Blume–Capel model on the ABC-stacked kagome lattice, with J₁, J₂ and D

The infinite ABC-stacked kagome lattice has sites (3,0,0), (1,1,0), (0,1,1), repeated with periods (2,0,1), (0,2,−1) and (−2,2,1), with metric R² = x² + xy + y² + 4z². Each site has a spin S = 0 or ±1, and H = Σ J SᵢSⱼ + Σ D Sᵢ², counting each pair once, with couplings labelled by symmetry class.

class | R² | example | pairs per site
1 | 3 | (3,0,0) to (1,1,0) | 2
2 | 5 | (1,1,0) to (0,1,1) | 2

Bound the ground-state energy per site, E₀, for (J₁, J₂, D) = (1, 1, 2), (6, −1, −1) and (3, 1, −1).

With spatial averages Q = ⟨S²⟩ and C = ⟨SᵢSⱼ⟩, the energy per site is E = 2J₁C₁ + 2J₂C₂ + DQ. An inequality that holds in every state of a small cluster can be averaged over all the cluster's symmetry images. That makes it a linear constraint on these moments in any configuration, periodic or not. Below, a, b, c, … are the values on a cluster's sites, in order, and brackets give the classes of their pairs. Each step adds a constraint that the last optimum violates, and minimizes E again. The steps were picked from a wider search, with the final certificate known.

For (1, 1, 2), E = 2Q + 2C₁ + 2C₂. Term by term, E ≥ −4 at the moments (Q, C₁, C₂) = (0, −1, −1).
On the pair a (1,1,0), b (0,1,1) [in class 2], a² + b² + 2ab ≥ 0 in all 3² states, so L₁ = Q + C₂ ≥ 0. It was −1 at the last optimum; now linear programming gives E ≥ −2 at (0, −1, 0).
On the equilateral triangle a (2,−1,0), b (3,0,0), c (1,1,0) [all pairs in class 1], a² + b² + c² + 2ab + 2ac + 2bc ≥ 0 in all 3³ states, so L₂ = Q + 2C₁ ≥ 0. It was −2; now E ≥ −1 at (1, −1/2, −1).
On (1,1,0), (0,1,1), (1,2,1) [bc in class 1; ab, ac in 2], 2a² + b² + c² + 3ab + 3ac + 2bc ≥ 0 in all 3³ states, so L₃ = 2Q + C₁ + 3C₂ ≥ 0. It was −3/2; now E ≥ 0 at (0, 0, 0).
The certificate is E = (2/3)L₂ + (2/3)L₃, in which no term is negative. From above, a search of periodic cells suggests S = −1 at (1,1,0); S = +1 at (0,1,1); otherwise S = 0, with periods (2,0,1), (0,2,−1), (−2,2,1) (3-site cell). Per cell SᵢSⱼ sums to −2 over 6 and −2 over 6 pairs, and the moments are (2/3, −1/3, −1/3), so E₀ = 0.
Relative to the ordering energy (a uniformly random configuration’s energy minus this one’s), 4/3, the gap went 300%, 150%, 75%, 0, and dropping one constraint reopens it to 100% (L₂) or 75% (L₃).

For (6, −1, −1), E = −Q + 12C₁ − 2C₂. With L₁ to L₃, E ≥ −9 at (1, −1/2, 1).
On the sites of L₃, the integer N = b+c−2a has ⟨N⟩ = 0 and ⟨N²⟩ = 6Q + 2C₁ − 8C₂, so N(N−1) ≥ 0 gives L₄ = 3Q + C₁ − 4C₂ ≥ 0. It was −3/2; now E ≥ −33/4 at (1, −1/2, 5/8).
On the sites of L₂, ab + ac + bc ≥ −1 in all 3³ states, so L₅ = 1 + 3C₁ ≥ 0. It was −1/2; now E ≥ −19/3 at (1, −1/3, 2/3).
On the sites of L₃, −ab − ac + bc ≥ −1 in all 3³ states, so L₆ = 1 + C₁ − 2C₂ ≥ 0. It was −2/3; now E ≥ −17/3 at (1, −1/3, 1/3).
The certificate is E + 17/3 = (11/3)L₅ + L₆ + (1 − Q). Take S = −1 at (0,1,1), (1,0,2); otherwise S = +1, with periods (2,2,0), (−2,4,0), (0,2,2) (6-site cell). Per cell SᵢSⱼ sums to −4 over 12 and 4 over 12 pairs, which matches the optimum, so E₀ = −17/3.
Relative to the ordering energy, −2/3 + 17/3 = 5, the gap went 67%, 52%, 13%, 0, and dropping one constraint reopens it to 37% (L₅) or 13% (L₆). For general couplings the multipliers are (2J₁ + J₂)/3 on L₅, −J₂ on L₆ and −D on (1 − Q). Varying D alone, the proof holds for D ≤ 0. Above 0 the structure is beaten by S = −1 at (1,1,0), (1,2,1); S = +1 at (1,0,2), (1,1,3); otherwise S = 0, with periods (2,2,0), (−2,4,0), (0,2,2) (6-site cell), with moments (2/3, −1/3, 1/3).

For (3, 1, −1), E = −Q + 6C₁ + 2C₂. With L₁ to L₆, E ≥ −37/9 at (1, −1/3, −5/9).
On the sites of L₃, ab + ac + bc ≥ −1 in all 3³ states, so L₇ = 1 + C₁ + 2C₂ ≥ 0. It was −4/9; now E ≥ −11/3 at (1, −1/3, −1/3).
The certificate is E + 11/3 = (5/3)L₅ + L₇ + (1 − Q). Take S = +1 where y ≡ 0 mod 2; otherwise S = −1 (3-site cell). Per cell SᵢSⱼ sums to −2 over 6 and −2 over 6 pairs, which matches the optimum, so E₀ = −11/3.
Relative to the ordering energy, −2/3 + 11/3 = 3, the gap went 15%, 0, and dropping one constraint reopens it to 28% (L₅) or 15% (L₇). In this structure (0,1,1) and its periodic copies can each change at no cost, and no two share a term, so the residual entropy is at least (1/3) ln 2 per site.

The searches whose results were kept took 0.04 s, with candidate clusters and inequalities already listed.